Lowest level of a polyomino of 13 squares with repulsive walls

· · A B C ·
· D E F G H
I J K L · ·
· M · · · ·

In the union of these 13 unit squares, a particle has the energy ∫|∇ψ|² + ∮αψ², so that ∂ψ/∂n + αψ = 0 on the boundary. Here α = 0.5 on every wall. Bound the lowest eigenvalue λ, in the continuum. Which shared edges matter most to the lower bound?

Bounds are rounded outwards (lower ones down, upper ones up). Gaps and losses come from the printed bounds.

A constant ψ gives λ ≤ (0.5×20)/13 = 10/13. Along a straight run of squares, the energy per unit probability is at least the lowest level of an interval with the same length and end coefficients.

direction | runs | length | α at the ends | level ≥
along x | ABC | 3 | 0.5, 0.5 | 0.2644
along x | DEFGH | 5 | 0.5, 0.5 | 0.1386
along x | IJKL | 4 | 0.5, 0.5 | 0.1850
along x | M | 1 | 0.5, 0.5 | 0.9219
along y | AEK, BFL, DJM | 3 | 0.5, 0.5 | 0.2644
along y | CG | 2 | 0.5, 0.5 | 0.4267
along y | H, I | 1 | 0.5, 0.5 | 0.9219

No square's two runs are cheaper than D's, so slicing gives λ ≥ 0.403.

From above, try a piecewise bilinear ψ with these corner values:

 ·  · 11 15 14 10  ·
 · 10 16 20 18 12  6
 6 12 18 20 16 10  7
 6 10 13 15 11  ·  ·
 ·  7  6  ·  ·  ·  ·

Summed over A to M, ∫|∇ψ|² = (246 + 136 + 208 + 240 + 64 + 64 + 240 + 132 + 160 + 204 + 174 + 246 + 172)/6 = 381 and ∫ψ² = (8772 + 10168 + 6664 + 7176 + 12352 + 12352 + 7176 + 2820 + 2680 + 6420 + 9888 + 8772 + 2998)/36 = 16373/6. The integral of ψ² is 7327/3 where α = 0.5. So λ ≤ 9613/16373 ≤ 0.5872.

Hersch's method gives each shared edge its own number p, and adds p∫ψ² over that edge to the energy on one side and −p∫ψ² on the other, which changes nothing in total. Each square then separates into intervals with these Robin coefficients at their ends (α at walls), and λ is at least the lowest square's level. The table gives each interval's two coefficients and its ground state, with rounded constants and coordinates measured within the square, and adds up the exact levels, each rounded down.

square | x ends: ground state | y ends: ground state | level ≥
A | (0.5, −0.056): cos(0.601x − 0.69) | (−0.187, 0.5): cos(0.446y + 0.40) | 0.3612 + 0.1985 = 0.5597
B | (0.056, 0.203): cos(0.499x − 0.11) | (−0.097, 0.5): cos(0.558y + 0.17) | 0.2485 + 0.3117 = 0.5602
C | (−0.203, 0.5): cos(0.422x + 0.45) | (−0.038, 0.5): cos(0.618y + 0.061) | 0.1776 + 0.3825 = 0.5601
D | (0.5, −0.306): sin(0.196x + 0.37) | (0.085, 0.5): cos(0.722y − 0.12) | 0.0385 + 0.5219 = 0.5604
E | (0.306, −0.005): cos(0.521x − 0.53) | (0.11, 0.187): cos(0.537y − 0.20) | 0.2717 + 0.2884 = 0.5601
F | (0.005, 0.3): cos(0.527x − 0.0095) | (0.194, 0.097): cos(0.531y − 0.35) | 0.2777 + 0.2819 = 0.5596
G | (−0.3, 0.569): sin(0.300(1−x) + 0.49) | (0.5, 0.038): cos(0.686y − 0.63) | 0.0901 + 0.4699 = 0.5600
H | (−0.569, 0.5): cosh(0.601(1−x) + 1.2) | (0.5, 0.5): cos(0.960y − 0.48) | −0.3617 + 0.9219 = 0.5602
I | (0.5, −0.569): cosh(0.601x + 1.2) | (0.5, 0.5): cos(0.960y − 0.48) | −0.3617 + 0.9219 = 0.5602
J | (0.569, −0.23): cos(0.432x − 0.92) | (0.569, −0.085): cos(0.611y − 0.75) | 0.1867 + 0.3737 = 0.5604
K | (0.23, 0.048): cos(0.514x − 0.42) | (0.5, −0.11): cos(0.544y − 0.74) | 0.2641 + 0.2957 = 0.5598
L | (−0.048, 0.5): cos(0.609x + 0.079) | (0.5, −0.194): cos(0.435y − 0.85) | 0.3707 + 0.1894 = 0.5601
M | (0.5, 0.5): cos(0.960x − 0.48) | (0.5, −0.569): cosh(0.601y + 1.2) | 0.9219 − 0.3617 = 0.5602

Hence λ ≥ 0.5596, set by F. Subdividing tightens this. Each row below uses the optimal p on its grid for the lower bound, and Rayleigh–Ritz with piecewise biquadratic functions for the upper one. Graded parts grow as 1:3:5:… from both ends.

parts per side | numbers p | functions | lower | upper | gap/upper | time
1 | 16 | 73 | 0.5601 | 0.5639 | 0.67% | 9 ms
2 equal | 84 | 249 | 0.5619 | 0.5635 | 0.28% | 20 ms
4 graded | 376 | 913 | 0.56282 | 0.56326 | 0.078% | 40 ms
8 graded | 1584 | 3489 | 0.56311 | 0.56323 | 0.021% | 0.1 s
16 graded | 6496 | 13633 | 0.563193 | 0.563223 | 0.0053% | 0.6 s

The undivided squares give 0.5601 with optimal p. Here one edge at a time is held at p = 0, a plain Neumann cut, and the others are re-optimized.

edge | size of its best p | λ ≥ | loss
G–H | 0.57 | 0.5182 | 0.0419
J–M | 0.57 | 0.5208 | 0.0393
I–J | 0.57 | 0.5228 | 0.0373
D–E | 0.31 | 0.5405 | 0.0196
F–G | 0.30 | 0.5411 | 0.0190
J–K | 0.23 | 0.5504 | 0.0097
F–L | 0.19 | 0.5508 | 0.0093
A–E | 0.19 | 0.5516 | 0.0085
B–C | 0.20 | 0.5521 | 0.0080
E–K | 0.11 | 0.5577 | 0.0024
B–F | 0.10 | 0.5582 | 0.0019
D–J | 0.08 | 0.5589 | 0.0012
A–B | 0.06 | 0.5593 | 0.0008
K–L | 0.05 | 0.5596 | 0.0005

No other edge costs more than the last row.